Ground state of 7 particles with the Yukawa repulsion exp(−2r)/r in a 3D harmonic trap

7 identical classical particles move in 3 dimensions, each with the energy U = ρ²/2 at distance ρ from the centre. Each of the 21 pairs adds v = exp(−2r)/r, with r the straight-line distance. Enclose the lowest energy E₀ over all configurations.

Bounds are rounded outwards (lower ones down, upper ones up). Gaps come from the printed bounds.

The tangent in r² at r = 1.26 gives v ≥ 0.17624 − 0.070792r² (rounded outwards). As Σ_pairs r² ≤ 7 Σρ², each particle is left with U − 0.495544ρ² ≥ 0, and E₀ ≥ 3.701.

The best of 600 numerical descents (point group D5h), with its particles grouped by ρ, and with distances and energies from the unrounded positions:
particles | ρ | nearest r | ΣU | Σv within
7 | 0.81 to 0.87 | 1.02 to 1.19 | 2.558 | 1.538
The total, verified and rounded up, gives E₀ ≤ 4.096.

Let K(x, x′) = Σ_m K_m(ρ, ρ′) P_m(cos γ), with Legendre polynomials of the angle γ at the centre. If each K_m is a positive semidefinite form in a few functions of ρ, then Σ_ij K, with i = j included, is a sum of squares. Subtracting it and sharing the one-body terms among the pairs gives E₀ ≥ 21 min [v − 2K(x, x′) + W(x) + W(x′)] with W = [U − K(x, x)]/6. With functions adapted to the trial configuration above, a semidefinite program picks K at sampled positions, and the minimum is then bounded rigorously on small cells, and far out by the growth of U. Its dual, the relaxed optimum, is a pair distribution that no configuration need have. The table gives its (uncertified) particle count and mean ρ. Gaps are relative to 7a|v′(a)| = 2.71, with a = 1.02 the median nearest distance.
functions for m = 0, 1, … | relaxed optimum | lower bound | gap | seconds
2 1 | 7 at 0.82 | 3.722 | 14% | 5.3
3 1 1 1 | 7 at 0.81 | 3.905 | 7.0% | 6.7
4 2 1 1 1 | 7 at 0.84 | 4.041 | 2.0% | 7.1
4 3 2 2 1 1 1 | 7 at 0.85 | 4.063 | 1.2% | 9.0
5 3 3 2 2 2 1 1 1 | 7 at 0.85 | 4.063 | 1.2% | 8.5

A harmonic costs nothing on a thin shell where its own sum vanishes. On the trial's largest row, the unrounded angles give Σ_ij P_m(cos γ) = 0, 0.25, 0, 15.02, 12.3, 0.19, 5.64, 11.34 for m = 1 to 8. Of the best kernel's gap of 0.033 (with shares from unrounded values), 41% is the trial's Σ_ij K, led by m = 2 (29%) and m = 7 (12%). Passing from sampled positions to whole cells loses 1%, and the rest is pairs above the minimum.

In all, 4.063 ≤ E₀ ≤ 4.096, a gap of 1.2% against the tangent's 15%.